Bounds on ground-state correlations in the Hubbard model on the square lattice with diagonal bonds at n = 1

Spin-½ electrons move on an infinite two-dimensional lattice. The bond vectors, in the lattice basis, are of two types:
  α (sides): (1,0), (0,1), with t = 1
  β (diagonals): (1,1), (1,−1), with t = 0.5
Each site has eight bonds.

  H = −Σ_bonds t T_ij + Σ_sites U d_i,

with T_ij = Σ_σ (c†_iσ c_jσ + h.c.), n_i = n_i↑ + n_i↓ and d_i = n_i↑ n_i↓. Here U = 2. There is n = 1 electron per site, and e is the ground-state energy per site. What can be proved about ⟨d(00)⟩ and ⟨T(00,01)⟩ and about other local means, in any ground state averaged over the translations and point symmetries of H? Sites are named by position, so 10 is the site at (1,0).

Bounds and proved ranges are rounded outwards (lower ends down, upper ends up), and a tiny safety margin can shift even round values. Percentages and ratios come from the printed numbers.

Averaging also over spin rotations changes none of the means bounded here. The state's expectation values (moments) have the given density, and obey four more kinds of constraint. Minimizing and maximizing a mean over all symmetric moments that do so is a semidefinite program, whose dual certifies the range.

Positivity: ⟨O†O⟩ ≥ 0 for every O on one bond, and for all linear combinations of the following. Operators are taken from windows: those of radius 0 to 2, counted in bonds, around the sites 00 01 10 hold 3, 15 and 35 sites. The largest supplies c_i; b_i. That of radius 0 supplies S_i; {n_i, n_i²}; c_i c_i; c†_i c_j; c_i c_j; ñ_i c_j; S_i c_j; c†_i c_j c_j; S_i S_j; c†_i c_j c_k; S_i b_j; ñ_i ñ_j c_k. Here a pair i, j is a bond; a triple i, j, k is any three connected sites; ñ_i = n_i − 1; b_iσ = (2n_i,−σ − 1)c_iσ; S is the spin. Adjoints and all spin components are included. Positivity is also imposed for all O on the sites 00 01 10 11. These involve 803 moments and give e ≥ −1.369.

Energy: a ground state lies below every trial state. Uncorrelated sites, filled at random so as to minimize just the on-site terms, have energy 0. A Hartree–Fock state with no appreciable local spins and about equal densities on all sites gives e ≤ −1.220. Separate strips holding 3/4 of the bonds, in matrix-product states of bond dimension 50, give e ≤ −1.042. So the moments' energy is held below −1.220.

Stationarity: ⟨[H, O]⟩ = 0 for every number-conserving O. A search among O of low degree gave ten independent equations with no new moments, raising the bound to −1.368. Examples follow. We write P_ij = c†_i↑ c†_i↓ c_j↓ c_j↑ + h.c., X_ij = Σ_σ (c†_iσ c_jσ + h.c.) n_i,−σ, Y_ij = Σ_σ (c†_iσ c_jσ + h.c.)(n_i,−σ − n_j,−σ)², S_ij = ½ c†_i σ c_j + h.c. (σ being the Pauli matrices) and R_kij = c†_k↑ c†_k↓ (c_i↓ c_j↑ + c_j↓ c_i↑) + h.c.
O = Σ_σ n_i,−σ c†_iσ c_jσ − h.c., with i = 20, j = 10, gives after merging equivalent terms
  4⟨d(10)⟩ − ⟨n(10) n(11)⟩ + 4⟨S(10)·S(11)⟩ + 2⟨P(10,11)⟩ + ⟨X(10,11)⟩ + ⟨Y(10,11)⟩ + 2⟨X(10,21)⟩ + ⟨X(00,20)⟩ + ⟨X(01,20)⟩ − ⟨n(10) T(11,20)⟩ − 0.5⟨n(11) T(10,20)⟩ + 4⟨S(10)·S(11,20)⟩ + 2⟨S(11)·S(10,20)⟩ + 2⟨R(10,11,20)⟩ + ⟨R(11,10,20)⟩ − 0.5⟨n(20) T(10,30)⟩ + 2⟨S(20)·S(10,30)⟩ + ⟨R(20,10,30)⟩ − 0.5⟨n(20) T(10,31)⟩ + 2⟨S(20)·S(10,31)⟩ + ⟨R(20,10,31)⟩ = 0.
Without stationarity, the moments found at the lowest and highest ⟨d(00)⟩ make it −0.89 and 0.63.
O = Σ_σ n_i,−σ c†_iσ c_jσ − h.c., with i = 22, j = 11, gives after merging equivalent terms
  2⟨d(11)⟩ + 2⟨X(11,12)⟩ − 0.5⟨n(11) n(22)⟩ + 2⟨S(11)·S(22)⟩ + ⟨P(11,22)⟩ + ⟨Y(11,22)⟩ + ⟨X(11,13)⟩ + 2⟨X(01,22)⟩ + 0.5⟨X(00,22)⟩ − ⟨n(11) T(12,22)⟩ + 4⟨S(11)·S(12,22)⟩ + 2⟨R(11,12,22)⟩ − 0.5⟨n(22) T(11,13)⟩ + 2⟨S(22)·S(11,13)⟩ + ⟨R(22,11,13)⟩ − ⟨n(22) T(11,23)⟩ + 4⟨S(22)·S(11,23)⟩ + 2⟨R(22,11,23)⟩ − 0.25⟨n(22) T(11,33)⟩ + ⟨S(22)·S(11,33)⟩ + 0.5⟨R(22,11,33)⟩ = 0.
Without stationarity, the moments found at the lowest and highest ⟨d(00)⟩ make it −0.08 and 0.11.

Stability: the state is a ground state of H − μN for some chemical potential μ, so ⟨O†[H − μN, O]⟩ ≥ 0. This is imposed for linear combinations of one-site operators from the window of radius 0. Since μ is unknown, they have to conserve N. For Hermitian O it is the sum rule ⟨[O, [H, O]]⟩ ≥ 0:
  O = d(00) gives 4⟨X(00,01)⟩ + 2⟨X(00,11)⟩ ≥ 0;
  O = n(00) gives 4⟨T(00,01)⟩ + 2⟨T(00,11)⟩ ≥ 0.

The table has the proved ranges as constraints are added, and then as some are weakened again.
constraints | ⟨d(00)⟩ | ⟨T(00,01)⟩ | seconds
single bonds and energy | 0.005 to 0.483 | −0.171 to 2.000 | 0.1
positivity and energy | 0.088 to 0.277 | 0.495 to 0.832 | 8
+ stationarity | 0.104 to 0.269 | 0.499 to 0.828 | 9
+ stability | 0.104 to 0.269 | 0.499 to 0.828 | 9
no energy ceiling | 0.000 to 0.501 | −0.247 to 0.829 | 5
no energy ceiling and no stability | 0.000 to 0.501 | −0.829 to 0.829 | 6
For ⟨d(00)⟩, stationarity narrows the range by 13%. With no ceiling it is 3.0 times as wide. For ⟨T(00,01)⟩, stationarity narrows the range by 2.4%. With no ceiling it is 3.3 times as wide, and there stability cuts 35% of the range.

With all constraints, the proved ranges are these, beside uncertified values.
mean | bonds apart | proved range | best trial state
⟨d(00)⟩ | 0 | 0.104 to 0.269 | 0.250
⟨T(00,01)⟩ | 1 | 0.499 to 0.828 | 0.775
⟨T(01,10)⟩ | 1 | −0.040 to 0.544 | 0.170
⟨S(00)·S(01)⟩ | 1 | −0.278 to 0.053 | −0.056
⟨S(01)·S(10)⟩ | 1 | −0.325 to 0.146 | −0.003
⟨n(00) n(01)⟩ | 1 | 0.753 to 1.128 | 0.925
⟨n(01) n(10)⟩ | 1 | 0.758 to 1.223 | 0.996
⟨P(01,10)⟩ | 1 | −0.193 to 0.198 | 0.004
⟨P(00,01)⟩ | 1 | −0.080 to 0.199 | 0.075

The sign of the spin correlation is left open for ⟨S(00)·S(01)⟩ and ⟨S(01)·S(10)⟩. The energy itself is known to 12% of the 1.220 gained over the uncorrelated sites: −1.368 ≤ e ≤ −1.220.